Order of two Bloch levels at R in a simple cubic lattice with space group Pm3̄m

A particle in the infinite continuum has H = −∇² + V, with

V = 5 C₁ − 2.5 C₂
C₁ = cos x cos y cos z
C₂ = cos 2x cos y cos z + cyclic

Lengths are in units of a/2π and energies of (2πħ/a)²/2m, for a cube of side a. Reciprocal vectors G = (h, j, l) have integer entries, and |G|² = h² + j² + l².

At Bloch vector k = (1/2, 1/2, 1/2), sector A is even under (x, y, z) → (−x, y, z), (z, y, x) and (x, z, y). Sector B is even under (y, x, z) and (x, −y, z), and odd under (x, y, −z). Bound their lowest levels, E_A and E_B, and Δ = E_B − E_A. “+ cyclic” adds the two images, under x → y → z → x, of all the terms before it in its sum.

Bounds are rounded outwards (lower ones down, upper ones up). Percentages and bounds on Δ come from the printed numbers.

Term by term, V ≥ v = −(5×1 + 2.5×3) = −12.5.

Sector A has symmetrized waves of kinetic energy 0.75, 2.75, 4.75, …, of which twelve are needed.

function | kinetic energy t | mean square
f₁ = cos(x/2) cos(y/2) cos(z/2) | 0.75 | 1/8
f₂ = cos(3x/2) cos(y/2) cos(z/2) + cyclic | 2.75 | 3/8
f₃ = cos(3x/2) cos(3y/2) cos(z/2) + cyclic | 4.75 | 3/8
f₄ = cos(5x/2) cos(y/2) cos(z/2) + cyclic | 6.75 | 3/8
f₅ = cos(3x/2) cos(3y/2) cos(3z/2) | 6.75 | 1/8
f₆ = cos(5x/2) cos(3y/2) cos(z/2) + cos(5x/2) cos(y/2) cos(3z/2) + cyclic | 8.75 | 3/4
f₇ = cos(5x/2) cos(3y/2) cos(3z/2) + cyclic | 10.75 | 3/8
f₈ = cos(7x/2) cos(y/2) cos(z/2) + cyclic | 12.75 | 3/8
f₉ = cos(5x/2) cos(5y/2) cos(z/2) + cyclic | 12.75 | 3/8
f₁₀ = cos(7x/2) cos(3y/2) cos(z/2) + cos(7x/2) cos(y/2) cos(3z/2) + cyclic | 14.75 | 3/4
f₁₁ = cos(5x/2) cos(5y/2) cos(3z/2) + cyclic | 14.75 | 3/8
f₁₂ = cos(7x/2) cos(3y/2) cos(3z/2) + cyclic | 16.75 | 3/8

C₁f₁ = (1/8) f₁ + (1/8) f₂ + (1/8) f₃ + (1/8) f₅
C₂f₁ = (1/8) f₂ + (1/4) f₃ + (1/8) f₄ + (3/8) f₅ + (1/8) f₆ + (1/8) f₇
Vf₁ = 0.625 f₁ + 0.3125 f₂ − 0.3125 f₄ − 0.3125 f₅ − 0.3125 f₆ − 0.3125 f₇
C₁f₂ = (3/8) f₁ + (1/4) f₂ + (1/8) f₃ + (1/8) f₄ + (1/8) f₆ + (1/8) f₇
C₂f₂ = (3/8) f₁ + (1/2) f₂ + (3/8) f₃ + (1/4) f₄ + (1/4) f₆ + (1/4) f₇ + (1/8) f₈ + (1/4) f₉ + (1/8) f₁₀ + (1/4) f₁₁ + (1/8) f₁₂
Vf₂ = 0.9375 f₁ − 0.3125 f₃ − 0.3125 f₈ − 0.625 f₉ − 0.3125 f₁₀ − 0.625 f₁₁ − 0.3125 f₁₂

So f₁ has energy θ = 0.75 + 0.625 = 1.375, and squared couplings (after normalization) w₂ = 0.3125²×3 = 75/256, w₄ = 0.3125²×3 = 75/256, w₅ = 0.3125² = 25/256, w₆ = 0.3125²×6 = 0.5859375 and w₇ = 0.3125²×3 = 75/256. Orthogonal to f₁ and f₂, H ≥ t + v ≥ 4.75 − 12.5 = −7.75. So E = −7.76 is a lower bound if the Schur complement of H − E on f₁ and f₂ is nonnegative. Each other function lowers that by at most the product of its couplings over t + v − E, which leaves 1/8 × [[a, b], [b, c]], with
a = 9.135 − 0.390625/2.01 − 0.5859375/4.01 − (75/256)/6.01 ≥ 8.745
c = 31.53 − (75/256)/0.01 − (375/256)/8.01 − 1.7578125/10.01 − (75/256)/12.01 ≥ 1.85
b = 0.9375
As a > 0 and ac ≥ b², E_A ≥ −7.76. From above, f₁ + u f₂ has energy (1.375 + 1.875 u + 8.25 u²)/(1 + 3 u²), and u = −0.2 gives E_A ≤ 1.19.

Sector B starts at t = 0.75, 2.75, 2.75, …, of which 18 are needed.

function | t | mean square
g₁ = cos(x/2) cos(y/2) sin(z/2) | 0.75 | 1/8
g₂ = cos(3x/2) cos(y/2) sin(z/2) + cos(x/2) cos(3y/2) sin(z/2) | 2.75 | 1/4
g₃ = cos(x/2) cos(y/2) sin(3z/2) | 2.75 | 1/8
g₄ = cos(3x/2) cos(3y/2) sin(z/2) | 4.75 | 1/8
g₅ = cos(3x/2) cos(y/2) sin(3z/2) + cos(x/2) cos(3y/2) sin(3z/2) | 4.75 | 1/4
g₆ = cos(5x/2) cos(y/2) sin(z/2) + cos(x/2) cos(5y/2) sin(z/2) | 6.75 | 1/4
g₇ = cos(3x/2) cos(3y/2) sin(3z/2) | 6.75 | 1/8
g₈ = cos(x/2) cos(y/2) sin(5z/2) | 6.75 | 1/8
g₉ = cos(5x/2) cos(3y/2) sin(z/2) + cos(3x/2) cos(5y/2) sin(z/2) | 8.75 | 1/4
g₁₀ = cos(5x/2) cos(y/2) sin(3z/2) + cos(x/2) cos(5y/2) sin(3z/2) | 8.75 | 1/4
g₁₁ = cos(3x/2) cos(y/2) sin(5z/2) + cos(x/2) cos(3y/2) sin(5z/2) | 8.75 | 1/4
g₁₂ = cos(5x/2) cos(3y/2) sin(3z/2) + cos(3x/2) cos(5y/2) sin(3z/2) | 10.75 | 1/4
g₁₃ = cos(3x/2) cos(3y/2) sin(5z/2) | 10.75 | 1/8
g₁₄ = cos(5x/2) cos(y/2) sin(5z/2) + cos(x/2) cos(5y/2) sin(5z/2) | 12.75 | 1/4
g₁₅ = cos(x/2) cos(y/2) sin(7z/2) | 12.75 | 1/8
g₁₆ = cos(5x/2) cos(3y/2) sin(5z/2) + cos(3x/2) cos(5y/2) sin(5z/2) | 14.75 | 1/4
g₁₇ = cos(3x/2) cos(y/2) sin(7z/2) + cos(x/2) cos(3y/2) sin(7z/2) | 14.75 | 1/4
g₁₈ = cos(3x/2) cos(3y/2) sin(7z/2) | 16.75 | 1/8

C₁g₁ = −(1/8) g₁ − (1/8) g₂ + (1/8) g₃ − (1/8) g₄ + (1/8) g₅ + (1/8) g₇
C₂g₁ = −(1/8) g₂ − (1/8) g₃ − (1/4) g₄ − (1/8) g₆ + (1/8) g₇ + (1/8) g₈ − (1/8) g₉ + (1/8) g₁₀ + (1/8) g₁₁ + (1/8) g₁₂ + (1/8) g₁₃
Vg₁ = −0.625 g₁ − 0.3125 g₂ + 0.9375 g₃ + 0.625 g₅ + 0.3125 g₆ + 0.3125 g₇ − 0.3125 g₈ + 0.3125 g₉ − 0.3125 g₁₀ − 0.3125 g₁₁ − 0.3125 g₁₂ − 0.3125 g₁₃
C₁g₃ = (1/8) g₁ + (1/8) g₂ + (1/8) g₄ + (1/8) g₈ + (1/8) g₁₁ + (1/8) g₁₃
C₂g₃ = −(1/8) g₁ + (1/8) g₄ + (1/8) g₆ + (1/8) g₉ + (1/8) g₁₁ + (1/4) g₁₃ + (1/8) g₁₄ + (1/8) g₁₅ + (1/8) g₁₆ + (1/8) g₁₇ + (1/8) g₁₈
Vg₃ = 0.9375 g₁ + 0.625 g₂ + 0.3125 g₄ − 0.3125 g₆ + 0.625 g₈ − 0.3125 g₉ + 0.3125 g₁₁ − 0.3125 g₁₄ − 0.3125 g₁₅ − 0.3125 g₁₆ − 0.3125 g₁₇ − 0.3125 g₁₈

Here θ = 0.75 − 0.625 = 0.125, and w₂ = 0.3125²×2 = 0.1953125, w₃ = 0.9375² = 225/256, w₅ = 0.625²×2 = 0.78125, w₆ = 0.3125²×2 = 0.1953125, w₇ = 0.3125² = 25/256, w₈ = 0.3125² = 25/256, w₉ = 0.3125²×2 = 0.1953125, w₁₀ = 0.3125²×2 = 0.1953125, w₁₁ = 0.3125²×2 = 0.1953125, w₁₂ = 0.3125²×2 = 0.1953125 and w₁₃ = 0.3125² = 25/256. Keeping g₁ and g₃, with E = −9.85 below 2.75 − 12.5:
a = 9.975 − 0.1953125/0.1 − 0.78125/2.1 − 0.390625/4.1 − 0.5859375/6.1 − (75/256)/8.1 ≥ 7.422
c = 12.6 − 0.78125/0.1 − (25/256)/2.1 − 0.5859375/4.1 − 0.390625/6.1 − (75/256)/10.1 − 0.390625/12.1 − (25/256)/14.1 ≥ 4.465
|b| = |0.9375 + 0.390625/0.1 + 0.390625/4.1 + 0.390625/6.1| ≤ 5.004
As a > 0 and ac ≥ b², E_B ≥ −9.85. From above, g₁ + u g₃ has energy (0.125 + 1.875 u + 2.75 u²)/(1 + u²), and u = −0.32 gives E_B ≤ −0.17.

So far −11.04 ≤ Δ ≤ 7.59, which leaves the order open. Now let P project on a sector's n functions of least kinetic energy, listed above or not. Ritz's upper bound ignores the rest. Schur's lower bound keeps the couplings to them, but lowers V to −12.5 among them. Aronszajn's lowers W = V + 12.5 ≥ 0 to WP(PWP)⁻¹PW, and also bounds the second level, which Temple's inequality needs.

sector | n | Ritz (upper) | Schur | Aronszajn | Temple | (upper − best lower)/splitting | time
A | 1 | 1.38 | −9.78 | −9.76 | no bound | 667% | 4 ms
A | 3 | 1.19 | −5.82 | −5.78 | no bound | 417% | 4 ms
A | 7 | 1.02 | −0.08 | 0.00 | no bound | 61% | 6 ms
A | 16 | 1.0043 | 1.0023 | 1.0023 | 0.9917 | 0.12% | 7 ms
A | 39 | 1.0033548 | 1.0033528 | 1.0033528 | 1.0033166 | 0.00012% | 7 ms
B | 1 | 0.13 | −9.87 | −9.77 | no bound | 593% | 5 ms
B | 3 | −0.33 | −7.87 | −7.79 | no bound | 447% | 5 ms
B | 8 | −0.57 | −4.04 | −3.91 | no bound | 200% | 6 ms
B | 22 | −0.662 | −0.674 | −0.674 | −0.691 | 0.72% | 8 ms
B | 50 | −0.66651 | −0.66664 | −0.66663 | −0.66739 | 0.0072% | 14 ms
B | 112 | −0.66658773 | −0.66658791 | −0.66658791 | −0.66659043 | 1.1×10⁻⁵% | 27 ms

Hence −1.66994271 ≤ Δ ≤ −1.66994053, and B is lower. Among all the levels at this k (uncertified), E_A is band 14 and E_B is shared by bands 2 to 4.

First-order perturbation theory gives Δ = −1.25. Second order gives 1.375 − (75/256)/2 − 0.390625/6 − 0.5859375/8 − (75/256)/10 ≈ 1.0609 for A, which is provably too high, by about 3.4% of |Δ|. For B it gives 0.125 − (275/256)/2 − 0.78125/4 − 0.390625/6 − 0.5859375/8 − (75/256)/10 ≈ −0.7751, which is provably too low, by about 6.5% of |Δ|.

Against E_A ≈ 1.0034, at n = 7 the Ritz value, 1.0162, is 0.0128 too high and the Schur bound, −0.0788, is 1.0822 too low. The omitted part of the state has mean kinetic energy 14 and mean potential −1 (uncertified), where the bound assumes −12.5. Giving every omitted function the least of their kinetic energies, 12.75, makes the Schur bound −0.2633, which multiplies its error by 1.2.